A massless particle in a shifted logarithmic potential in one dimension: local-energy bounds for a nonlocal operator

In the continuum in one dimension (ħ = c = 1), H = |p| + V(r), where |p| = √(−∇²), r = |x| and V = 50 ln(1 + r). Bound the lowest level E for even parity and odd parity. Gaps are relative to the kinetic energy.

Bounds are rounded outwards (lower ones down, upper ones up). Gaps come from the printed numbers.

Dividing out x turns the odd sector into the radial problem in D = 3 dimensions, and the even one has D = 1. The kernel of |p| is negative off the diagonal, so Barta's inequality survives: E ≥ inf L, with L = V + (|p|ψ)/ψ, for any positive ψ. Take ψ = z^h Q(z), with z = a²/(a² + r²), h = (D + 1)/2 and a polynomial Q. Since z^h is the Poisson kernel, |p| acts on it by a derivative in a, and further derivatives give |p|z^(h+j) = z^h Tⱼ(z)/a, with T₀ = 2hz − 1 and Tⱼ₊₁ = Tⱼ + [Tⱼ/2 − (1 − z)(hTⱼ + zTⱼ′)]/(h + j). For each number of terms, a is chosen anew and linear programs choose Q, which is rounded to integers, and interval arithmetic proves each infimum. The tables show L at a few radii, the Ritz upper bound from the same functions, and the gap between the two bounds.

For even parity, D = 1, and the recursion starts with T₀ = −1 + 2z, T₁ = −1/2 − 2z + 4z², T₂ = −3/8 − 3z/4 − 3z² + 6z³ and T₃ = −5/16 − z/2 − z² − 4z³ + 8z⁴.
- a = 0.15 and Q = 1 give L = V + (−20 + 40z)/3 ≥ 6.66, tightest at r = 0. This ψ has ⟨|p|⟩ = 10/3 and ⟨V⟩ ≈ 4.3511.
- a = 0.15 and Q = 16 + z give L = V + (−330 + 600z + 80z²)/(3Q) ≥ 6.77, tightest at r ≈ 0.16.
- a = 0.1 and Q = 13 − 12z + 5z² give L = V + (−355 + 1850z − 2520z² + 1200z³)/(4Q) ≥ 7.22, tightest at r ≈ 0.051 and 0.17.
- a = 0.15 and Q = 17 + 613z − 1757z² + 2580z³ − 1944z⁴ + 597z⁵ give L ≥ 7.41, tightest at r ≈ 0 and 0.059.
- With four terms the search removed under 15% of the error, so no bound is listed.
terms | L(0.012) | L(0.04) | L(0.08) | L(0.15) | L(0.4) | lower | upper | gap | lower bound's time
1 | 7.18 | 7.74 | 7.56 | 6.99 | 11.80 | 6.66 | 7.685 | 28% | 6 ms
2 | 7.37 | 7.86 | 7.54 | 6.79 | 11.56 | 6.77 | 7.646 | 24% | 0.2 s
3 | 7.62 | 7.29 | 7.43 | 7.26 | 11.65 | 7.22 | 7.636 | 11% | 0.2 s
6 | 7.78 | 7.55 | 7.48 | 7.44 | 7.61 | 7.41 | 7.549 | 3.8% | 0.3 s
With up to eight terms Ritz reaches 7.549, which leaves a gap of 3.8% of the kinetic energy, itself about 3.65.

For odd parity, D = 3, and the recursion starts with T₀ = −1 + 4z, T₁ = −1/4 − 2z + 6z², T₂ = −1/8 − z/2 − 3z² + 8z³ and T₃ = −5/64 − z/4 − 3z²/4 − 4z³ + 10z⁴.
- a = 0.2 and Q = 1 give L = V + (−5 + 20z) ≥ 13.9, tightest at r ≈ 0.24. This ψ has ⟨|p|⟩ = 15/2 and ⟨V⟩ ≈ 7.6567.
- a = 0.2 and Q = 6 − z give L = V + (−115 + 520z − 120z²)/(4Q) ≥ 14.23, tightest at r ≈ 0 and 0.23.
- a = 0.15 and Q = 19 − 27z + 13z² give L = V + (−555 + 4940z − 8040z² + 4160z³)/(6Q) ≥ 14.63, tightest at r ≈ 0.085 and 0.25.
- a = 0.2 and Q = 14 + 20z − 46z² + 25z³ give L = V + (−4865 + 10480z + 76560z² − 149760z³ + 80000z⁴)/(64Q) ≥ 14.82, tightest at r ≈ 0.11 and 0.25.
- a = 0.2 and Q = 3 + 650z − 1918z² + 2691z³ − 1920z⁴ + 563z⁵ give L ≥ 14.993, tightest at r ≈ 0.096, 0.18 and 0.29.
terms | L(0.03) | L(0.1) | L(0.2) | L(0.4) | L(1) | lower | upper | gap | lower bound's time
1 | 16.04 | 15.77 | 14.12 | 15.82 | 30.43 | 13.9 | 15.157 | 18% | 5 ms
2 | 15.36 | 15.54 | 14.34 | 16.14 | 30.67 | 14.23 | 15.144 | 13% | 0.1 s
3 | 16.63 | 14.75 | 14.82 | 16.19 | 30.58 | 14.63 | 15.114 | 6.8% | 0.2 s
4 | 15.61 | 14.83 | 14.91 | 16.08 | 30.03 | 14.82 | 15.055 | 3.3% | 0.2 s
6 | 15.563 | 14.995 | 14.997 | 15.208 | 20.319 | 14.993 | 15.0459 | 0.74% | 0.3 s
With up to eight terms Ritz reaches 15.0458, which leaves a gap of 0.74% of the kinetic energy, itself about 7.17.

The step from even parity to odd parity is between 7.44 and 7.64.